A rotating quantum dot: 7 electrons (4 up, 3 down) with angular momentum 9 at coupling 1

In the 2D continuum and in oscillator units, 7 electrons (4 up, 3 down) have H = Σ (pᵢ² + rᵢ²)/2 + Σ 1/rᵢⱼ, with 21 pairs. Bound the lowest energy E with total angular momentum 9.

Final and intermediate bounds are rounded outwards (lower ones down, upper ones up), with their coefficients rounded in the safe direction. Gaps come from the printed bounds.

1. No repulsion. Angular momentum 9 takes at least 9 quanta, so E ≥ 9 + 7 = 16.

2. A tangent. 1/r is convex in r², so 1/r ≥ 3/(2d) − r²/(2d³) for any d > 0, which leaves a solvable oscillator. The sum of rᵢⱼ² is the particle number times the sum of squared distances from the centre of mass, so only the relative modes soften, to a frequency Ω. Here Ω² = 1 − 7/d³ and the constant is 31.5/d. The 9 quanta cost 1 each in the centre of mass and Ω < 1 otherwise, so with zero-point motion the oscillators give at least 1 + 15Ω. At and near the optimized d:
d = 2.3: Ω = √(1 − 7/2.3³) ≥ 0.6516 and E ≥ 1 + 15·0.6516 + 31.5/2.3 ≥ 24.469
d = 2.56: Ω = √(1 − 7/2.56³) ≥ 0.7633 and E ≥ 1 + 15·0.7633 + 31.5/2.56 ≥ 24.754
d = 3.2: Ω = √(1 − 7/3.2³) ≥ 0.8867 and E ≥ 1 + 15·0.8867 + 31.5/3.2 ≥ 24.144

3. A determinant. Fill the unit oscillator's orbitals, labelled by right and left circular quanta: (0,0) (1,0) (2,0) (3,0) for spin up; (0,0) (1,0) (2,0) for spin down. The pair distribution follows from the form factors ⟨a|e^(ik·r)|b⟩, quoted without e^(−x/2), where x = k²/2. Each mode contributes the Laguerre polynomial Lₙ(y) on the diagonal, and the squared modulus (m!/n!)y^(n−m)[Lₘ^(n−m)(y)]² between m < n quanta, with y = x/2. The squared form factors between different orbitals are x/2 for (0,0)(1,0); x²/8 for (0,0)(2,0); x³/48 for (0,0)(3,0); x − x²/2 + x³/16 for (1,0)(2,0); 3x²/8 − x³/8 + x⁴/96 for (1,0)(3,0); 3x/2 − 3x²/2 + x³/2 − x⁴/16 + x⁵/384 for (2,0)(3,0).
The diagonal form factors sum to 7 − 9x/2 + 5x²/8 − x³/48, whose square is 49 − 63x + 29x² − 71x³/12 + 37x⁴/64 − 5x⁵/192 + x⁶/2304.
Exchange removes the sum of all squared moduli, 4 + 3x²/2 − x³/2 + 11x⁴/96 − x⁵/96 + x⁶/2304 (spin up) and 3 + 3x²/4 − x³/8 + x⁴/64 (spin down).
Halving the rest, Σ⟨e^(ik·rᵢⱼ)⟩ = (21 − 63x/2 + 107x²/8 − 127x³/48 + 43x⁴/192 − x⁵/128)e^(−x). By Fourier transformation, xʲe^(−x) adds to ⟨rˢ⟩ the Gaussian's value times (−s/2)(1 − s/2)…(j − 1 − s/2).
In Σ⟨1/rᵢⱼ⟩ the powers of x count as 1, 1/2, 3/4, 15/8, … times √(π/2), which gives (21 − 63/4 + 321/32 − 635/128 + 1505/1024 − 945/4096)·√(π/2) ≤ 14.488.
No particle can lose a quantum, so the centre of mass is in its ground state, and the relative motion has the oscillator energy 9 + 6 = 15, half of it kinetic.

4. The upper bound. Stretching only the relative coordinates by t gives ⟨H⟩ ≤ 1 + 15/(2t²) + 15t²/2 + 14.488/t. At t = 1.21, E ≤ 29.077.

Result: 24.754 ≤ E ≤ 29.077. The gap is 33.1% of the trial energy's rise above step 1, 13.077.

The single tangent and the same determinant at other couplings, with gaps relative to the upper bound's rise above 16:
Coupling 0.2: 17.8497 ≤ 1 + 15·√(1 − 1.4/2.3³) + 6.3/2.3 ≤ E ≤ 1 + (15/2)(1.05² + 1/1.05²) + 2.8976/1.05 ≤ 18.8311, a gap of 34.7%
Coupling 0.6: 21.392 ≤ 1 + 15·√(1 − 4.2/2.44³) + 18.9/2.44 ≤ E ≤ 1 + (15/2)(1.13² + 1/1.13²) + 8.6928/1.13 ≤ 24.144, a gap of 33.8%
Coupling 1.5: 28.745 ≤ 1 + 15·√(1 − 10.5/2.7³) + 47.25/2.7 ≤ E ≤ 1 + (15/2)(1.3² + 1/1.3²) + 21.732/1.3 ≤ 34.830, a gap of 32.3%
Coupling 2.5: 36.158 ≤ 1 + 15·√(1 − 17.5/2.96³) + 78.75/2.96 ≤ E ≤ 1 + (15/2)(1.46² + 1/1.46²) + 36.22/1.46 ≤ 45.314, a gap of 31.2%
Coupling 5: 52.42 ≤ 1 + 15·√(1 − 35/3.5³) + 157.5/3.5 ≤ E ≤ 1 + (15/2)(1.75² + 1/1.75²) + 72.44/1.75 ≤ 67.82, a gap of 29.7%